Gap of a valence-bond solid of spins 2, 3/2 and 5/2

An infinite chain repeats the sites A, B, C, of spins 2, 3/2, 5/2. H = Σhᵢ has P(7/2) on AB, 4P(3) + 4P(4) on BC and P(5/2) + P(7/2) + P(9/2) on CA, where P(J) projects two neighbours on total spin J. Bound the bulk gap Δ.

All bounds are rounded outwards (lower ones down, upper ones up). The percentage width comes from the printed bounds, as does the percentage after “at least”, which is rounded down.

The ground state Ω has n = 1, 2, 3 spin-½ singlets on AB, BC, CA, which caps J at 5/2, 2, 3/2, and is unique by the AKLT argument. With x = Sᵢ·Sᵢ₊₁:
AB: J = 1/2, 3/2, 5/2, 7/2 has x = −9/2, −3, −1/2, 3, so h = (2x + 9)(x + 3)(2x + 1)/630
BC: J = 1, 2, 3, 4 has x = −21/4, −13/4, −1/4, 15/4, so h = −(4x + 21)(4x + 13)(x − 5)/315
CA: J = 1/2, 3/2, 5/2, 7/2, 9/2 has x = −7, −11/2, −3, 1/2, 5, so h = (x + 7)(2x + 11)(6x² − 41x + 75)/5040

Upper bounds. The single mode ΣuᵢSᵢᶻΩ is orthogonal to Ω. Sᵢᶻ raises a bond's total spin J by at most 1, so the bond costs K|uᵢ − uᵢ₊₁|², with K the product of the top J's probability, the mean squared matrix element and the first penalty. Correlations are ⟨SᵢᶻSⱼᶻ⟩ = (Sᵢ+1)(Sⱼ+1)/3 times −n/(n+2) for each bond between.
bond | J: probability | squared element | K | −n/(n+2)
AB | 1/2: 1/4, 3/2: 2/5, 5/2: 7/20 | 5/2 → 7/2: 8/21 | 2/15 | −1/3
BC | 1: 9/16, 2: 7/16 | 2 → 3: 32/45 | 56/45 | −1/2
CA | 1/2: 8/15, 3/2: 7/15 | 3/2 → 5/2: 6/5 | 14/25 | −3/5
For uᵢ = (−1)ⁱ a cell has energy 1744/225 and squared norm 200/9, so Δ ≤ 218/625. Multiplying uᵢ by 5, 2, −1 on A, B, C changes these to 3766/225 and 2651/36, so Δ ≤ 0.228. Optimizing a plane wave that alters Ω's matrix-product tensors on 1, 2, 3 sites (17, 72, 372 parameters, 0.4 s) gives Δ ≤ 0.228, 0.198, 0.193 at a phase per cell of π. On 2 sites, waves with Sᶻ = 0, 1, 2 give 0.198, 0.198, 0.549.

On three sites the penalized spins of the two bonds overlap by 6j symbols. The lowest sectors of h₁ + h₂ with several states in which both bonds can be penalized:
sites | total spin | bond spins | overlaps | least nonzero level
ABC | 1 | 7/2 × 3 | [[1/√105]] | 105E² − 525E + 416 = 0, E = 0.9874
ABC | 2 | 7/2 × 3,4 | [[3√42/70,√10/70]] | (E − 4)(1225E² − 6125E + 4512) = 0, E = 0.8979
ABC | 3 | 7/2 × 3,4 | [[3√35/35,1/7]] | (E − 4)(245E² − 1225E + 708) = 0, E = 0.6669
ABC | 4 | 7/2 × 3,4 | [[√231/21,√5/7]] | (E − 4)(147E² − 735E + 220) = 0, E = 0.3198
BCA | 1 | 3 × 5/2 | [[√3/5]] | 25E² − 125E + 88 = 0, E = (25 − √273)/10
BCA | 2 | 3,4 × 5/2,7/2 | [[13√14/70,3√42/70], [3√30/70,√10/70]] | 875E⁴ − 8750E³ + 26715E² − 24200E + 5376 = 0, E = 0.3295
BCA | 3 | 3,4 × 5/2,7/2,9/2 | [[11√42/140,13√105/210,√210/84], [3√30/28,5√3/42,√6/84]] | (E − 1)(E − 5)(1225E² − 6125E + 4512) = 0, E = 0.8979
BCA | 4 | 3,4 × 5/2,7/2,9/2 | [[−√210/28,19√21/126,√330/36], [5√22/28,√55/14,1/√56]] | 1
CAB | 1 | 5/2 × 7/2 | [[1/√35]] | 35E² − 70E + 34 = 0, E = (35 − √35)/35
CAB | 2 | 5/2,7/2 × 7/2 | [[9√3/35], [4/35]] | (E − 1)(175E² − 350E + 138) = 0, E = (35 − √259)/35
CAB | 3 | 5/2,7/2,9/2 × 7/2 | [[9√30/70], [4√3/21], [√6/42]] | (E − 1)²(245E² − 490E + 96) = 0, E = (35 − √745)/35
CAB | 4 | 5/2,7/2,9/2 × 7/2 | [[√110/14], [4√11/21], [√70/42]] | 1
CAB | 5 | 7/2,9/2 × 7/2 | [[4√21/21], [√105/21]] | 1
Over all sectors, listed or not, the nonzero levels are at least 0.3197 on ABC; 0.3294 on BCA; 0.2201 on CAB. As H² ≥ Σ(hᵢ + hᵢ₊₁)² − Σhᵢ², and h² is at most its largest weight times h, H² ≥ γH holds with γ, set by BC, equal to 0.3197 + 0.3294 − 4, which is not positive.

Lower bounds. Let εₘ be the least nonzero level of m consecutive terms with open ends. Terms more than 1 apart commute, so their products are ≥ 0, and ‖h‖ ≤ 4. Squaring the block and adding its translates, as Knabe did, then gives Δ ≥ (mεₘ − 4)/(m − 1), which no length below makes positive. More flexibly, a semidefinite program makes Σᵢⱼhᵢhⱼ/(m − |i − j|) − γΣhᵢ/m + Y⊗1 − 1⊗Y ≥ 0 on the block, where Y acts on the excited states of m − 1 terms, within each total spin. Over all translates Y cancels and only distant products are missing, so H² ≥ γH and Δ ≥ γ.
m | largest matrix | εₘ ≥ | its total spin and sites | unknowns in Y | γ | seconds
2 | 4 | 0.2201 | 3, CAB | 6 | fails (≈ −0.81) | 0.05
3 | 17 | 0.2323 | 3/2, BCAB | 87 | 0.0336 | 0.3
4 | 72 | 0.2198 | 7/2, ABCAB | 1456 | 0.172 | 2
5 | 262 | 0.2199 | 2, CABCAB | – | not run | 0.5

What mattered at m = 4. Each version of that inequality is limited by a worst block state (uncertified), whose products at distance 0, 1, … add up to about the best γ, in units of its energy. With Y = 0 it has 10, 51, 33, 6% of its energy on successive terms, whereas Y forces equal shares, on average over where the block starts.
version | % of its energy in the leading parts of h | products by distance | γ
Y = 0 | CA(5/2): 47, AB(7/2): 34, BC(3): 14, CA(7/2): 4, the rest: 1 | 1.460, −1.683, 0.126, 0.001 | none
no products beyond distance 1 | AB(7/2): 39, CA(5/2): 39, BC(3): 16, CA(7/2): 4, the rest: 2 | 1.540, −1.656 | none
full | CA(5/2): 47, AB(7/2): 39, BC(3): 11, CA(7/2): 2, the rest: 1 | 1.354, −1.315, 0.127, 0.006 | 0.172

So 0.172 ≤ Δ ≤ 0.193, a width of 11% of the upper bound. The bound from the best explicit u above is too high by at least 18%.